Anticommutation bounds for the Kitaev–Γ model on a ring of 10

With Pauli matrices X, Y, Z on 10 sites, H is the sum of
−3XᵢXⱼ + YᵢZⱼ + ZᵢYⱼ on i–j = 1–2, 3–4, 8–9
−3YᵢYⱼ + XᵢZⱼ + ZᵢXⱼ on i–j = 1–10, 2–3, 4–5, 6–7
−3ZᵢZⱼ + XᵢYⱼ + YᵢXⱼ on i–j = 5–6, 7–8, 9–10
Bound its lowest eigenvalue E₀.

Bounds, including those on the stars' eigenvalues, are rounded outwards (lower ones down, upper ones up). Percentages come from the printed bounds.

The 30 terms alone give E₀ ≥ −10×3 − 20×1 = −50. If strings P anticommute in pairs, (Σ cP)² = Σ c². Split H into such groups, and add up their minima:
  −3X₁X₂ − 3Y₁Y₁₀ ≥ −√18
  Y₁Z₂ + Z₁X₁₀ ≥ −√2
  Z₁Y₂ + X₂Z₃ ≥ −√2
  −3X₃X₄ − 3Y₂Y₃ ≥ −√18
  Y₃Z₄ + Z₂X₃ ≥ −√2
  Z₃Y₄ + Z₄X₅ ≥ −√2
  −3X₈X₉ − 3Z₉Z₁₀ ≥ −√18
  Y₈Z₉ + X₉Y₁₀ ≥ −√2
  Z₈Y₉ + X₇Y₈ ≥ −√2
  X₁Z₁₀ + Y₉X₁₀ ≥ −√2
  −3Y₄Y₅ − 3Z₅Z₆ ≥ −√18
  X₄Z₅ + X₅Y₆ ≥ −√2
  −3Y₆Y₇ − 3Z₇Z₈ ≥ −√18
  X₆Z₇ + Y₇X₈ ≥ −√2
  Z₆X₇ + Y₅X₆ ≥ −√2
So E₀ ≥ −5×√18 − 10×√2 ≥ −35.356.

Or split H into stars, each with half of each of one site's bonds. Their lowest eigenvalues are at least −3.373 for {1…10}, so E₀ ≥ −33.73.

From above, take a stabilizer state with X₁X₂ = X₃X₄ = Z₅Z₆ = Z₇Z₈ = Z₉Z₁₀ = +1 and Y₁Z₂ = Y₃Z₄ = X₅Y₆ = X₇Y₈ = X₉Y₁₀ = −1. Then Z₁Y₂ = X₁X₂·Y₁Z₂ = −1, Z₃Y₄ = X₃X₄·Y₃Z₄ = −1, Y₅X₆ = Z₅Z₆·X₅Y₆ = −1, Y₇X₈ = Z₇Z₈·X₇Y₈ = −1 and Y₉X₁₀ = Z₉Z₁₀·X₉Y₁₀ = −1. The other 15 terms average 0, as each anticommutes with one of these (X₈X₉ with Z₇Z₈, Y₈Z₉ with Z₇Z₈, Z₈Y₉ with X₇Y₈, Y₁Y₁₀ with X₁X₂, X₁Z₁₀ with Y₁Z₂, Z₁X₁₀ with X₁X₂, Y₂Y₃ with X₁X₂, X₂Z₃ with Y₁Z₂, …). So E₀ ≤ −5×3 − 10×1 = −25.

Diagonalization certifies −29.99267 ≤ E₀ ≤ −29.99266. Relative to that upper bound, the groups are 18% off, the stars 12% and the stabilizer state 17%. A moment bound minimizes ⟨H⟩ requiring only ⟨O†O⟩ ≥ 0, for O in the span of 1 and:
  the 30 single Paulis (405 moments after symmetry): E₀ ≥ −49.346, 65% off
  the 30 terms, knowing only which anticommute (Lovász): E₀ ≥ −35.356, 18% off
  the terms, with their true products (375 moments): E₀ ≥ −33.287, 11% off
  + all strings on a site or bond (3240 moments, 9 s): E₀ ≥ −30.593, 2.0% off

Uncertified means of each type of term:
term | Lovász | last relaxation | a ground state
XX | 0.707 | 0.661 | 0.622
YZ | −0.707 | −0.522 | −0.561
ZY | −0.707 | −0.518 | −0.557
YY | 0.707 | 0.644 | 0.618
XZ | −0.707 | −0.601 | −0.601
ZX | −0.707 | −0.526 | −0.553
ZZ | 0.707 | 0.647 | 0.616
XY | −0.707 | −0.578 | −0.579
YX | −0.707 | −0.577 | −0.578